Weighted clusters for the spin-1/2 Heisenberg model in a field on the breathing kagome lattice, J = (0.3, 1), h = 0.6

Spins 1/2 sit on the infinite breathing kagome lattice. Its 2D cell has three sites (A1 to A3), and A2(1,−1) is A2 shifted by (1,−1) cells. Each cell's six bonds form two symmetry classes:
class 1, J₁ = 0.3: A1–A2, A1–A3, A2–A3 (making triangles)
class 2, J₂ = 1: A1–A2(1,−1), A1–A3(0,−1), A2–A3(−1,0) (making triangles)
H = Σ J Sᵢ·Sⱼ − h Σ Sᶻᵢ counts each bond once, with h = 0.6 and ħ = 1. Bound the ground-state energy per site, e.

Bounds are rounded outwards (lower ones down, upper ones up). Unless stated otherwise, gaps and percentages come from the printed numbers.

Let c₁, c₂ be the means of ⟨S·S⟩ over each class and m that of ⟨Sᶻ⟩ over the sites. Then e = 0.3 c₁ + c₂ − 0.6 m. Let each bond take the field (3/13)|J| from each end. One bond splits by its total Sᶻ, with levels −0.225, 0.075, 3/520, 15/104 in class 1; −0.75, 0.25, 1/52, 25/52 in class 2. Term by term, e ≥ −0.225 − 0.75 = −0.9750.

Any state bounds e from above. These repeat a unit along the given cell vectors, perhaps with commuting or disjoint gates on top, so that interval arithmetic can evaluate them on the infinite lattice.
optimized unit | repeated by | e ≤
three unentangled spins | (1,0) (0,1) | −0.2086
three spins with 6 commuting gates exp(−iθSᶻSᶻ), one a bond, in local axes | (1,0) (0,1) | −0.3511
one 12-site cluster | (2,0) (0,2) | −0.3551
one 12-site cluster joined by three 4-site gates | (2,−2) (1,1) | −0.3585

For Anderson's cluster bound, spread one cell's total couplings, 0.9 for c₁, 3 for c₂ and −1.8 for m, over the matching terms in a cluster, to make an operator W. Averaged over its symmetry copies, ⟨W⟩ = 3e in the ground state, so e ≥ λ/3 for its lowest eigenvalue λ. The weights can be tuned, and other terms added with weights that cancel over equivalent places, since neither changes that average. These are six of 50 clusters tried with tuned weights, each the best trade-off of bound and simplicity in its size range, except IV, picked as a weaker contrast:
I, a class-2 triangle with three of its six neighbours: A1, A3(0,−1), A2(1,−1), A2, A3, A1(0,−1)
II, a class-2 triangle with five of its six neighbours: A1, A3(0,−1), A2(1,−1), A2, A3, A1(0,−1), A2(0,−1), A1(1,−1)
III, a class-1 triangle with its six neighbours: A1, A2, A3, A1(0,1), A2(1,0), A3(−1,0), A3(0,−1), A1(−1,1), A2(1,−1)
IV, a hexagon with three of its six neighbours: A1, A2, A3(−1,0), A1(−1,0), A2(0,−1), A3(0,−1), A1(−1,1), A2(1,−1), A3(−1,−1)
V, a hexagon with its six neighbours: A1, A2, A3(−1,0), A1(−1,0), A2(0,−1), A3(0,−1), A1(−1,1), A2(1,−1), A3(−1,−1), A3, A1(0,−1), A2(−1,0)
VI, A1 with its four neighbours and nine further sites: A1, A2, A3, A1(0,1), A1(−1,1), A2(0,1), A3(−1,1), A1(−1,2), A3(0,−1), A2(1,−1), A2(1,0), A3(−1,0), A3(0,1), A2(−1,1)

The table has certified lower bounds on e, with the number of free weights in brackets. The gap is from a row's best bound to the best trial state's energy, relative to that energy's magnitude, 0.3585.
cluster | sites | bonds by class | equal weights | tuned weights | added pair terms | added three-site terms | gap | seconds
I | 6 | 4+3 | −0.4395 | −0.3837 (10) | −0.3795 (28) | −0.3786 (65) | 5.6% | 0.2
II | 8 | 7+3 | −0.4447 | −0.3777 (15) | −0.3765 (57) | −0.3753 (221) | 4.7% | 4
III | 9 | 3+9 | −0.3867 | −0.3718 (2) | −0.3705 (4) | −0.3704 (5) | 3.3% | 0.5
IV | 9 | 3+9 | −0.4250 | −0.3963 (2) | −0.3963 (4) | −0.3962 (5) | 11% | 0.5
V | 12 | 9+9 | −0.4098 | −0.3693 (4) | −0.3688 (12) | −0.3684 (30) | 2.8% | 6
VI | 14 | 9+12 | −0.3973 | −0.3677 (17) | −0.3664 (85) | not run | 2.2% | 35
On VI, tuned weights close 76% of the gap from −0.3973 and added pair terms 3.4%. The 8 sites of II beat the 9 of IV by 0.0209.

Number the sites of V from 1 to 12. Each row's terms share its weight evenly.
for | terms | equal weight | mean in a ground state of that W | tuned weight
c₁ | 1–2, 3–4, 5–6 | 0.3 | −0.116 | 0.443
c₁ | 1–10, 2–10, 3–12, 4–12, 5–11, 6–11 | 0.6 | −0.034 | 0.457
c₂ | 1–6, 2–3, 4–5 | 1 | −0.669 | 1.09
c₂ | 1–8, 2–7, 3–7, 4–9, 5–9, 6–8 | 2 | −0.028 | 1.91
m | 1, 2, 3, 4, 5, 6 | −0.9 | 0.018 | −1.318
m | 7, 8, 9 | −0.45 | 0.472 | −0.398
m | 10, 11, 12 | −0.45 | 0.492 | −0.084
Equal weights let c₂ be −0.669 on 1–6 but −0.028 on the equivalent 1–8. Tuning gives these two terms the weights 0.36 and 0.32, and both means become −0.240 in a mixture of the tuned W's lowest states. For total Sᶻ = 0, 1, 2, 3, 4, W's lowest levels are −1.1069, −1.1077, −1.1078, −1.1075, −0.8341, and no other sector goes below the least of them. With these rounded weights, interval Cholesky factorization proves W ≥ −1.1078, so e ≥ −0.3693.

That optimum still tells apart operators that the lattice makes equivalent. Added terms equalize the sets (a) and (b) in turn, each the best of up to four tried, using two of the eight further free weights.
set | added terms | mean beforehand | weight
(a) | SˣSˣ + SʸSʸ on 1–2, 3–4, 5–6 | −0.062 | 0.0726
(a) | SˣSˣ + SʸSʸ on 1–10, 2–10, 3–12, 4–12, 5–11, 6–11 | −0.075 | −0.0726
(b) | Sᶻ₁Sᶻ₆, Sᶻ₂Sᶻ₃, Sᶻ₄Sᶻ₅ | −0.075 | 0.3326
(b) | Sᶻ₁Sᶻ₈, Sᶻ₄Sᶻ₉, Sᶻ₅Sᶻ₉, Sᶻ₂Sᶻ₇, Sᶻ₃Sᶻ₇, Sᶻ₆Sᶻ₈ | −0.080 | −0.3326
The seven earlier weights are now 0.393, 0.507, 1.0717, 1.9283, −1.446, −0.2639, −0.0901. With this rounding, W ≥ −1.1065, so e ≥ −0.3689, a gain of 0.0004. With unrounded weights, the two steps bring 36% and 64% of the gain. The table's −0.3688 comes from a separate certificate, with all twelve free weights tuned to seven decimals.

The best lower bound is the table's entry for VI with added pair terms, whose certificate isn't printed. So −0.3664 ≤ e ≤ −0.3585, which is 0.1499 to 0.1578 below the unentangled state's −0.2086. Diagonalizing 12 sites with periods (2,−2) (1,1) gives an uncertified −0.3648.
uncertified mean | optimum of cluster VI | best trial state | difference × coefficient in e
c₁ | −0.0957 | −0.0548 | 0.0123
c₂ | −0.2395 | −0.2421 | −0.0026
m | 0.1635 | 0.1667 | −0.0019
The last column adds up to 0.0078, which differs from cluster VI's gap of 0.0079 owing to rounding.

Retuning cluster V, without added terms, at other values of h gives these bounds, beside its uncertified means:
h | e ≥ | c₁ | c₂ | m
0 | −0.3111 | −0.22 | −0.25 | 0.00
0.2 | −0.3170 | −0.20 | −0.25 | 0.06
0.4 | −0.3368 | −0.11 | −0.24 | 0.16
0.8 | −0.4025 | −0.10 | −0.24 | 0.17
1 | −0.4363 | −0.10 | −0.24 | 0.17
1.4 | −0.5092 | −0.12 | −0.18 | 0.21
Used as a trial state at another h, the original ground state has energy e + (−m)(h − 0.6), which can't be below that row's bound. Since e ≤ −0.3585, h = 1.4 gives m ≤ (−0.5092 + 0.3585)/(−0.8) ≤ 0.189 and h = 0.4 gives m ≥ (−0.3368 + 0.3585)/0.2 ≥ 0.108.